Which cubic operators a lower bound can do without

Example 1: MgCl at 3.65 Å (doublet), in 6-31G

MgCl, with its nuclei 3.65 Å apart along z. We keep 9 electrons in 16 localized ROHF/6-31G orbitals of the doublet, and freeze 20 core electrons. Filled in Hartree–Fock: 1 = σ(Mg–Cl), 2 = s(Cl), 3 = px(Cl), 4 = py(Cl). Half filled: 5 = s(Mg). Empty: 6 = px(Mg), 7 = py(Mg), 8 = pz(Mg). Outer (empty, and beyond the valence shells): 9–12 = s, px, py, pz on Mg; 13–16 = s, px, py, pz on Cl.

H is the Hamiltonian in these orbitals, defined by its integrals rounded to doubles, and E₀ is its lowest doublet energy, in this finite basis and not the continuum. Energies are in millihartree, measured from the Hartree–Fock energy, rounded to −659.04674 hartree. Hartree–Fock means the solution that our iterations reach, which need not be the lowest. Bounds are proved, rounding errors included, and other numbers are only computed. The bounds are rounded outwards, and the windows between them come from the printed numbers. A solve can stop short of its optimum, usually by under 0.1 millihartree, so two solves of the same program can differ slightly.

A lower bound L comes from a semidefinite program that writes H − L as a sum of squares, plus terms that vanish at this electron number and spin. The P, Q and G conditions supply the squares O†O in which O is a sum of terms a_p a_q (P), of terms a†_p a†_q (Q), or of terms a†_p a_q and a constant (G). The T2′ condition supplies (C + u)†(C + u) + (C + v)(C + v)†, whose three-body parts cancel. Here C is a sum of cubic terms a†_p a_q a_r, and u and v are sums of single annihilators. We take the state with S_z = S, and use the terms of T2′ that change S_z by ½. The dual program minimizes the energy over one- and two-electron density matrices that give the vanishing terms a zero mean and no allowed square a negative one. No real state need have these relaxed density matrices. A square's mean is a quadratic form in its coefficients, so each condition says that this form's matrix has no negative eigenvalue. To write it, we normal-order the terms with respect to Hartree–Fock, and count distinct products of spin-orbital operators as orthonormal.

An upper bound comes from a trial state, for which we try two or more choices of orbitals and starting point, suggested by a rough solve with T2′, and keep the most promising. Apart from the bound, we compute the state's second-order perturbation correction, from a random sample of its terms if there are too many to sum.

A selected-CI trial state of about 200,000 determinants in natural orbitals gives E₀ ≤ −68.09, and second-order perturbation theory would lower its energy by less than 0.01. P, Q and G give E₀ ≥ −79.16, so the window between the bounds is 11.07 wide.

The whole T2′ matrix has rows for 16³ = 4096 index triples pqr. It gives E₀ ≥ −68.55, a window of 0.46. We now shrink it. Each round tries removing each of several sets of triples, solves again, and keeps the removal that loses least per triple. We stop after 11 rounds, or sooner if we have lost 40% of the whole matrix's gain or have fewer than four candidates.

The sets are built from these groups of orbitals. A group's change in occupation is the sum of |occupation − Hartree–Fock occupation| over its orbitals.
group | orbitals | change in occupation in the trial state
σ(Mg–Cl) | 1 | 0.286
filled(Cl) | 2–4 | 0.060
s(Mg) | 5 | 0.165
empty(Mg) | 6–8 | 0.120
outer(Mg) | 9–12 | 0.014
outer(Cl) | 13–16 | 0.046

Two measures of a set come from the present certificate, before any new solve. Its weight is its share of the squared coefficients of all the cubic terms. Its deletion cost is the mean that the squares would have at the relaxed density matrices, where they now vanish, if we just deleted those terms.

We consider the sets of triples with at least k indices in a union of up to k groups, for k = 1, 2 or 3. A round's candidates are those that hold between 5% and 60% of the remaining triples, counting as one any that would remove the same triples. We measure them all, or a random 50 if there are more. If there are more than eight, we try the five with the lowest ratio of deletion cost to (triples removed)^1.5, and three others at random.

Round 1, with 4096 triples. We try 8 of the 48 candidates.
set | triples | weight | deletion cost
(a) at least one index in s(Mg) | 721 | 35% | 24.4
(b) at least two indices in outer(Mg) | 640 | 18% | 1.3
(c) at least one index in outer(Mg) | 2368 | 39% | 2.5
(d) at least two indices in σ(Mg–Cl) ∪ outer(Mg) | 950 | 23% | 11.1
(e) all three indices in outer(Mg) ∪ outer(Cl) | 512 | 6.8% | 0.56
(f) at least two indices in outer(Mg) ∪ outer(Cl) | 2048 | 45% | 12.2
(g) all three indices in filled(Cl) ∪ s(Mg) ∪ outer(Mg) | 512 | 20% | 9.5
(h) all three indices in empty(Mg) ∪ outer(Mg) ∪ outer(Cl) | 1331 | 20% | 4.0
Losses (here and below, from the unrounded bounds), smallest first: (b) 0.05, (e) 0.09, (h) 0.28, (g) 0.57, (d) 0.97, (c) 1.7, (f) 2.2, (a) 2.9.
We remove (b), which leaves E₀ ≥ −68.60, a window of 0.51.

Round 2, with 3456 triples. We try 8 of the 44 candidates.
set | triples | weight | deletion cost
(a) at least one index in outer(Mg) | 1728 | 14% | 2.0
(b) at least two indices in filled(Cl) ∪ outer(Mg) | 1026 | 33% | 25.8
(c) at least two indices in empty(Mg) ∪ outer(Mg) | 1026 | 14% | 6.9
(d) all three indices in outer(Mg) ∪ outer(Cl) | 256 | 4.1% | 0.53
(e) at least two indices in outer(Mg) ∪ outer(Cl) | 1408 | 38% | 13.8
(f) all three indices in filled(Cl) ∪ s(Mg) ∪ empty(Mg) | 343 | 24% | 11.1
(g) all three indices in s(Mg) ∪ outer(Mg) ∪ outer(Cl) | 425 | 14% | 5.4
(h) all three indices in empty(Mg) ∪ outer(Mg) ∪ outer(Cl) | 931 | 14% | 3.5
Losses, smallest first: (d) 0.08, (h) 0.27, (g) 0.36, (c) 0.64, (f) 1.6, (a) 1.7, (e) 2.1, (b) 2.9.
We remove (h), which leaves E₀ ≥ −68.87, a window of 0.78.

Round 3, with 2525 triples. We try 8 of the 40 candidates.
set | triples | weight | deletion cost
(a) at least one index in empty(Mg) | 1080 | 14% | 19.7
(b) at least one index in outer(Mg) | 1140 | 8.8% | 1.8
(c) at least two indices in empty(Mg) ∪ outer(Mg) | 495 | 7.0% | 3.4
(d) at least two indices in outer(Mg) ∪ outer(Cl) | 720 | 42% | 13.0
(e) all three indices in σ(Mg–Cl) ∪ filled(Cl) ∪ outer(Mg) | 256 | 22% | 13.7
(f) all three indices in σ(Mg–Cl) ∪ outer(Mg) ∪ outer(Cl) | 169 | 12% | 6.3
(g) all three indices in filled(Cl) ∪ empty(Mg) ∪ outer(Mg) | 513 | 10% | 4.0
(h) all three indices in filled(Cl) ∪ outer(Mg) ∪ outer(Cl) | 675 | 30% | 21.3
Losses, smallest first: (c) 0.67, (e) 0.86, (f) 1.1, (g) 1.1, (b) 1.7, (d) 2.1, (a) 5.1, (h) 5.8.
We remove (c), which leaves E₀ ≥ −69.53, a window of 1.44.

Round 4, with 2030 triples. We try 8 of the 37 candidates.
set | triples | weight | deletion cost
(a) at least one index in empty(Mg) | 585 | 8.4% | 16.1
(b) at least one index in outer(Mg) | 780 | 4.7% | 1.5
(c) at least two indices in σ(Mg–Cl) ∪ filled(Cl) | 640 | 43% | 60.6
(d) at least two indices in σ(Mg–Cl) ∪ empty(Mg) | 190 | 8.4% | 25.9
(e) at least two indices in empty(Mg) ∪ outer(Cl) | 600 | 45% | 14.0
(f) at least two indices in outer(Mg) ∪ outer(Cl) | 720 | 44% | 11.9
(g) all three indices in σ(Mg–Cl) ∪ filled(Cl) ∪ s(Mg) | 125 | 40% | 37.6
(h) all three indices in filled(Cl) ∪ outer(Mg) ∪ outer(Cl) | 675 | 33% | 21.0
Losses, smallest first: (b) 1.5, (f) 2.2, (g) 2.2, (e) 2.8, (d) 3.0, (a) 4.4, (c) 4.9, (h) 5.9.
We remove (b), which leaves E₀ ≥ −71.02, a window of 2.93.

Round 5, with 1250 triples. We try 8 of the 27 candidates.
set | triples | weight | deletion cost
(a) at least two indices in filled(Cl) | 270 | 31% | 22.7
(b) at least one index in empty(Mg) | 585 | 11% | 9.3
(c) at least two indices in filled(Cl) ∪ empty(Mg) | 594 | 36% | 24.5
(d) all three indices in filled(Cl) ∪ outer(Cl) | 279 | 36% | 18.6
(e) at least two indices in s(Mg) ∪ outer(Cl) | 442 | 55% | 16.8
(f) at least two indices in empty(Mg) ∪ outer(Cl) | 600 | 55% | 10.7
(g) all three indices in filled(Cl) ∪ empty(Mg) ∪ outer(Cl) | 576 | 42% | 19.7
(h) all three indices in s(Mg) ∪ empty(Mg) ∪ outer(Cl) | 142 | 13% | 5.3
Losses, smallest first: (h) 0.68, (f) 2.3, (a) 2.8, (e) 3.1, (b) 3.5, (c) 3.9, (d) 5.2, (g) 5.8.
We remove (f), which leaves E₀ ≥ −73.36, a window of 5.27.

Of the 10.61 that the whole matrix gains over P, Q and G, 84% of the triples keep 100%, 50% of the triples keep 91% and 16% of the triples keep 55%.

Example 2: CoCl⁻ at 3.55 Å (quartet), in 6-31G

The definitions and methods carry over from above, with every symbol now referring to this example.

CoCl⁻, with its nuclei 3.55 Å apart along z. We keep 17 electrons in 26 localized ROHF/6-31G orbitals of the quartet, and freeze 28 core electrons. Filled in Hartree–Fock: 1 = d(Co), 2 = d′(Co), 3 = s(Co), 4 = s(Cl), 5 = pz(Cl), 6 = px(Cl), 7 = py(Cl). Half filled: 8 = d′′(Co), 9 = d′′′(Co), 10 = dz²(Co). Outer (empty, and beyond the valence shells): 11–22 = s, px, py, pz, px′, py′, pz′, dxy, dyz, dz², dxz, dx²−y² on Co; 23–26 = s, px, py, pz on Cl.

H is the Hamiltonian in these orbitals, defined by its integrals rounded to doubles, and E₀ is its lowest quartet energy, in this finite basis and not the continuum. Energies are in millihartree, measured from the Hartree–Fock energy, rounded to −1840.73797 hartree.

A selected-CI trial state of about 1 million determinants in localized orbitals gives E₀ ≤ −162.0, and second-order perturbation theory would lower its energy by 0.38. P, Q and G give E₀ ≥ −219.6, so the window between the bounds is 57.6 wide.

The whole T2′ matrix has rows for 26³ = 17576 index triples pqr. It gives E₀ ≥ −167.5, a window of 5.5. We now shrink it.

We sort the orbitals into classes: f = 1–7 (filled); h = 8–10 (half filled); e = 11–26 (empty). A pattern such as e†fe stands for the terms a†_p a_q a_r with p in e, one of q and r in f and the other in e, and ∗ is any orbital.

We consider the patterns with at most one ∗.

Round 1, with 17576 triples. We try 8 of the 18 candidates.
set | triples | weight | deletion cost
e†fe | 3584 | 33% | 21.3
e†he | 1536 | 9.5% | 4.9
e†h∗ | 2352 | 12% | 54.5
e†ee | 4096 | 14% | 9.4
e†e∗ | 9216 | 57% | 36.3
∗†ff | 1274 | 14% | 147
∗†he | 2496 | 13% | 56.1
∗†ee | 6656 | 15% | 29.2
Losses (here and below, from the unrounded bounds), smallest first: e†ee 1.1, e†he 1.9, ∗†he 3.4, e†fe 3.9, ∗†ee 4.6, e†e∗ 10.5, ∗†ff 11.8, e†h∗ 15.3.
We remove e†ee, which leaves E₀ ≥ −168.6, a window of 6.6.

Round 2, with 13480 triples. We try 8 of the 19 candidates.
set | triples | weight | deletion cost
f†fe | 1568 | 2.2% | 5.7
f†e∗ | 4032 | 2.7% | 20.6
e†ff | 784 | 0.8% | 39.7
e†fe | 3584 | 44% | 24.1
e†e∗ | 5120 | 57% | 30.7
∗†ff | 1274 | 19% | 170
∗†fe | 5824 | 46% | 30.5
∗†he | 2496 | 14% | 10.2
Losses, smallest first: f†fe 1.9, ∗†he 4.8, e†fe 6.0, f†e∗ 7.0, e†ff 8.7, e†e∗ 9.4, ∗†fe 11.0, ∗†ff 14.8.
We remove f†fe, which leaves E₀ ≥ −170.5, a window of 8.5.

Round 3, with 11912 triples. We try 8 of the 21 candidates.
set | triples | weight | deletion cost
f†he | 672 | 0.4% | 0.92
f†e∗ | 2464 | 0.6% | 15.4
h†fe | 672 | 0.1% | 0.31
h†e∗ | 1728 | 0.5% | 5.8
e†ff | 784 | 0.6% | 37.2
e†fh | 672 | 1.3% | 29.4
e†e∗ | 5120 | 64% | 33.4
∗†he | 2496 | 15% | 9.4
Losses, smallest first: h†fe 0.37, f†he 0.70, h†e∗ 2.8, f†e∗ 5.1, ∗†he 5.4, e†ff 10.2, e†fh 12.5, e†e∗ 13.1.
We remove h†fe, which leaves E₀ ≥ −170.8, a window of 8.8.

Round 4, with 11240 triples. We try 8 of the 18 candidates.
set | triples | weight | deletion cost
f†f∗ | 637 | 21% | 198
f†he | 672 | 0.4% | 0.47
f†e∗ | 2464 | 0.6% | 15.0
e†ff | 784 | 0.6% | 36.1
e†fe | 3584 | 50% | 25.1
e†he | 1536 | 14% | 7.6
e†e∗ | 5120 | 64% | 33.3
∗†he | 2496 | 15% | 9.3
Losses, smallest first: f†he 0.79, e†he 3.7, f†e∗ 5.2, ∗†he 5.7, e†fe 8.8, e†ff 10.7, e†e∗ 13.6, f†f∗ 16.0.
We remove f†he, which leaves E₀ ≥ −171.6, a window of 9.6.

Round 5, with 10568 triples. We try 8 of the 15 candidates.
set | triples | weight | deletion cost
e†fe | 3584 | 51% | 25.8
e†f∗ | 5040 | 53% | 90.2
e†he | 1536 | 14% | 7.4
e†e∗ | 5120 | 65% | 33.3
∗†ff | 1274 | 17% | 158
∗†fh | 1092 | 13% | 233
∗†he | 1824 | 14% | 8.0
∗†ee | 2560 | 0.3% | 18.9
Losses, smallest first: e†he 3.7, ∗†he 4.9, ∗†ee 5.1, e†fe 9.1, e†e∗ 14.0, ∗†ff 18.5, ∗†fh 23.4, e†f∗ 29.8.
We remove ∗†ee, which leaves E₀ ≥ −176.7, a window of 14.7.

Round 6, with 8008 triples. We try 8 of the 10 candidates.
set | triples | weight | deletion cost
f†f∗ | 637 | 19% | 178
e†fh | 672 | 1.4% | 29.2
e†fe | 3584 | 48% | 22.6
e†he | 1536 | 17% | 6.6
e†h∗ | 2352 | 19% | 52.7
∗†ff | 1274 | 16% | 158
∗†fh | 1092 | 13% | 215
∗†he | 1824 | 17% | 7.3
Losses, smallest first: e†he 4.0, ∗†he 5.6, e†fe 9.2, f†f∗ 14.5, e†fh 19.1, ∗†ff 22.4, e†h∗ 26.4, ∗†fh 27.5.
We remove e†fe, which leaves E₀ ≥ −185.9, a window of 23.9.

Round 7, with 4424 triples. We try 8 of the 16 candidates.
set | triples | weight | deletion cost
f†f∗ | 637 | 20% | 74.8
h†f∗ | 273 | 7.9% | 14.3
h†he | 288 | 0.9% | 0.80
e†f∗ | 1456 | 6.6% | 68.7
e†he | 1536 | 46% | 7.9
e†h∗ | 2352 | 53% | 54.3
∗†ff | 1274 | 6.4% | 50.6
∗†he | 1824 | 47% | 8.6
Losses, smallest first: h†he 1.1, e†he 4.4, ∗†he 5.9, h†f∗ 12.3, f†f∗ 13.9, ∗†ff 22.0, e†h∗ 25.7, e†f∗ 26.3.
We remove e†he, which leaves E₀ ≥ −190.3, a window of 28.3.

Of the 52.1 that the whole matrix gains over P, Q and G, 77% of the triples keep 98%, 60% of the triples keep 92% and 16% of the triples keep 56%.

Example 3: the chloromethyl radical with its C–H3 and C–H4 bonds stretched to 2.20 Å, in 6-31G

The definitions and methods carry over from above, with every symbol now referring to this example.

The chloromethyl radical (CH₂Cl, SMILES [CH2]Cl), with its C–H3 and C–H4 bonds stretched from 1.07 to 2.20 Å. Its nuclei are fixed at these points, in Å:
C 0 0 −1.056
Cl 0 0 0.62
H3 0 1.935 −2.103
H4 0 −1.935 −2.103
We keep 13 electrons in 20 localized ROHF/6-31G orbitals of the doublet, and freeze 12 core electrons. Filled in Hartree–Fock: 1 = s(C), 2 = σ(C–Cl), 3 = σ(H3–C–H4), 4 = s(Cl), 5 = px(Cl), 6 = py(Cl). Half filled: 7 = px(C). Empty: 8 = σ*(C–Cl), 9 = σ*(H3–C–H4), 10 = σ*′(H3–C–H4). Outer (empty, and beyond the valence shells): 11–14 = s, px, py, pz on C; 15–18 = s, px, py, pz on Cl; 19 = s on H3; 20 = s on H4.

H is the Hamiltonian in these orbitals, defined by its integrals rounded to doubles, and E₀ is its lowest doublet energy, in this finite basis and not the continuum. Energies are in millihartree, measured from the Hartree–Fock energy, rounded to −498.02776 hartree.

A selected-CI trial state of about 2 million determinants in natural orbitals gives E₀ ≤ −262.2, and second-order perturbation theory would lower its energy by 0.11. P, Q and G give E₀ ≥ −329.0, so the window between the bounds is 66.8 wide.

The whole T2′ matrix has rows for 20³ = 8000 index triples pqr. It gives E₀ ≥ −269.0, a window of 6.8. We now shrink it.

We sort the orbitals into classes: c = 3, 7, 9, 10 (most correlated, with an occupation in the trial state more than 0.3 from Hartree–Fock's); f = 1, 2, 4–6 (other filled); e = 8 (other empty valence); o = 11–20 (outer). A pattern such as o†co stands for the terms a†_p a_q a_r with p in o, one of q and r in c and the other in o, and ∗ is any orbital.

We consider the patterns with at most one ∗.

Round 1, with 8000 triples. We try 8 of the 19 candidates.
set | triples | weight | deletion cost
c†f∗ | 700 | 6.7% | 36.8
o†co | 800 | 23% | 4.4
o†c∗ | 1440 | 29% | 14.0
o†fo | 1000 | 19% | 5.9
o†oo | 1000 | 4.3% | 0.73
o†o∗ | 3000 | 49% | 11.6
∗†fo | 2000 | 26% | 15.3
∗†oo | 2000 | 4.6% | 6.3
Losses (here and below, from the unrounded bounds), smallest first: o†oo 0.19, ∗†oo 1.3, o†co 1.4, o†fo 1.7, ∗†fo 4.4, o†o∗ 4.5, o†c∗ 8.0, c†f∗ 12.5.
We remove o†oo, which leaves E₀ ≥ −269.2, a window of 7.0.

Round 2, with 7000 triples. We try 8 of the 24 candidates.
set | triples | weight | deletion cost
c†fo | 400 | 2.2% | 3.4
c†oo | 400 | 0.1% | 1.2
f†c∗ | 720 | 12% | 35.2
f†fo | 500 | 1.1% | 1.4
o†o∗ | 2000 | 49% | 11.5
∗†co | 1600 | 26% | 13.0
∗†fo | 2000 | 27% | 13.1
∗†oo | 1000 | 0.2% | 5.4
Losses, smallest first: c†oo 0.31, f†fo 0.55, c†fo 0.59, ∗†oo 1.1, o†o∗ 4.3, ∗†fo 4.8, ∗†co 4.9, f†c∗ 14.5.
We remove c†oo, which leaves E₀ ≥ −269.5, a window of 7.3.

Round 3, with 6600 triples. We try 8 of the 23 candidates.
set | triples | weight | deletion cost
c†f∗ | 700 | 6.6% | 35.8
f†fo | 500 | 0.9% | 1.2
f†o∗ | 1500 | 1.2% | 10.2
o†fo | 1000 | 22% | 6.3
o†o∗ | 2000 | 48% | 10.9
∗†cf | 800 | 15% | 51.3
∗†co | 1600 | 24% | 10.2
∗†fo | 2000 | 27% | 11.1
Losses, smallest first: f†fo 0.51, o†fo 2.4, f†o∗ 4.0, o†o∗ 4.8, ∗†co 4.9, ∗†fo 5.2, c†f∗ 12.7, ∗†cf 17.4.
We remove f†fo, which leaves E₀ ≥ −270.0, a window of 7.8.

Round 4, with 6100 triples. We try 8 of the 24 candidates.
set | triples | weight | deletion cost
c†fo | 400 | 1.5% | 1.3
f†oo | 500 | 0.0% | 1.4
f†o∗ | 1000 | 0.2% | 7.1
o†co | 800 | 22% | 3.8
o†o∗ | 2000 | 50% | 11.9
∗†co | 1600 | 23% | 8.7
∗†eo | 400 | 2.7% | 4.0
∗†oo | 600 | 0.1% | 1.5
Losses, smallest first: c†fo 0.58, f†oo 0.78, ∗†oo 0.82, o†co 1.6, ∗†eo 1.8, f†o∗ 3.5, ∗†co 5.1, o†o∗ 6.4.
We remove ∗†oo, which leaves E₀ ≥ −270.8, a window of 8.6.

Round 5, with 5500 triples. We try 8 of the 22 candidates.
set | triples | weight | deletion cost
c†fo | 400 | 1.6% | 1.2
f†c∗ | 720 | 12% | 32.0
o†co | 800 | 21% | 4.0
o†e∗ | 390 | 3.8% | 1.4
o†o∗ | 2000 | 52% | 15.0
∗†co | 1600 | 22% | 8.4
∗†ff | 500 | 7.8% | 43.2
∗†eo | 400 | 2.6% | 3.5
Losses, smallest first: c†fo 0.66, o†co 1.8, ∗†eo 1.8, o†e∗ 1.9, ∗†co 5.1, o†o∗ 9.9, ∗†ff 11.6, f†c∗ 14.7.
We remove c†fo, which leaves E₀ ≥ −271.5, a window of 9.3.

Round 6, with 5100 triples. We try 8 of the 21 candidates.
set | triples | weight | deletion cost
c†c∗ | 576 | 11% | 100
o†cf | 400 | 0.8% | 11.0
o†co | 800 | 22% | 4.9
o†c∗ | 1440 | 28% | 14.5
o†e∗ | 390 | 3.8% | 2.3
o†o∗ | 2000 | 53% | 16.1
∗†co | 1600 | 22% | 9.0
∗†fo | 1100 | 31% | 12.6
Losses, smallest first: o†e∗ 2.0, o†co 2.4, ∗†co 6.4, o†cf 6.7, ∗†fo 7.2, o†o∗ 10.7, o†c∗ 12.1, c†c∗ 20.9.
We remove o†co, which leaves E₀ ≥ −273.9, a window of 11.7.

Round 7, with 4300 triples. We try 8 of the 21 candidates.
set | triples | weight | deletion cost
c†co | 320 | 0.6% | 1.9
c†c∗ | 576 | 14% | 80.3
c†o∗ | 400 | 0.7% | 2.9
f†co | 400 | 0.1% | 2.4
o†e∗ | 390 | 5.1% | 1.6
o†o∗ | 1200 | 47% | 12.7
∗†cc | 320 | 14% | 81.1
∗†co | 800 | 0.9% | 4.2
Losses, smallest first: c†co 1.7, f†co 2.1, o†e∗ 2.1, c†o∗ 2.2, ∗†co 4.0, o†o∗ 8.4, ∗†cc 18.8, c†c∗ 21.2.
We remove ∗†co, which leaves E₀ ≥ −277.9, a window of 15.7.

Round 8, with 3500 triples. We try 8 of the 20 candidates.
set | triples | weight | deletion cost
c†f∗ | 300 | 7.9% | 34.7
f†c∗ | 320 | 11% | 23.4
o†cf | 400 | 0.9% | 8.1
o†fo | 1000 | 44% | 12.1
o†eo | 200 | 4.2% | 0.93
o†e∗ | 390 | 6.4% | 2.2
o†o∗ | 1200 | 48% | 13.1
∗†fo | 1100 | 47% | 13.5
Losses, smallest first: o†eo 0.40, o†e∗ 2.3, o†fo 7.6, o†cf 7.7, ∗†fo 8.8, o†o∗ 9.1, f†c∗ 12.8, c†f∗ 14.8.
We remove o†eo, which leaves E₀ ≥ −278.3, a window of 16.1.

Round 9, with 3300 triples. We try 8 of the 19 candidates.
set | triples | weight | deletion cost
c†f∗ | 300 | 8.1% | 34.3
o†c∗ | 640 | 4.4% | 9.6
o†ff | 250 | 0.6% | 17.4
o†fo | 1000 | 48% | 12.6
o†f∗ | 1750 | 50% | 37.9
o†e∗ | 190 | 1.9% | 1.1
∗†fe | 200 | 5.0% | 4.7
∗†fo | 1100 | 51% | 14.0
Losses, smallest first: o†e∗ 1.9, ∗†fe 3.2, o†ff 8.6, o†fo 8.7, ∗†fo 10.1, o†c∗ 10.4, c†f∗ 14.8, o†f∗ 24.2.
We remove o†fo, which leaves E₀ ≥ −286.9, a window of 24.7.

Round 10, with 2300 triples. We try 8 of the 23 candidates.
set | triples | weight | deletion cost
c†cf | 160 | 15% | 27.2
c†c∗ | 256 | 28% | 66.6
f†ff | 125 | 17% | 9.0
o†cf | 400 | 1.8% | 7.8
o†c∗ | 640 | 8.1% | 9.1
o†f∗ | 750 | 4.1% | 27.1
o†e∗ | 190 | 3.5% | 1.1
∗†eo | 200 | 0.5% | 2.5
Losses, smallest first: ∗†eo 1.5, o†e∗ 2.0, f†ff 4.8, o†cf 9.2, c†cf 10.9, o†c∗ 11.3, o†f∗ 15.5, c†c∗ 19.7.
We remove ∗†eo, which leaves E₀ ≥ −288.5, a window of 26.3.

Round 11, with 2100 triples. We try 8 of the 19 candidates.
set | triples | weight | deletion cost
f†ff | 125 | 17% | 9.2
o†cc | 160 | 4.3% | 2.9
o†cf | 400 | 1.7% | 8.0
o†c∗ | 640 | 7.9% | 9.2
o†f∗ | 750 | 4.4% | 27.8
o†e∗ | 190 | 3.8% | 1.2
∗†cc | 320 | 20% | 60.9
∗†ce | 160 | 4.2% | 6.5
Losses, smallest first: o†e∗ 2.1, o†cc 4.4, f†ff 4.6, ∗†ce 4.9, o†cf 9.4, o†c∗ 11.6, ∗†cc 16.1, o†f∗ 16.5.
We remove o†e∗, which leaves E₀ ≥ −290.6, a window of 28.4.

Of the 60.0 that the whole matrix gains over P, Q and G, 69% of the triples keep 97%, 54% of the triples keep 92% and 24% of the triples keep 64%.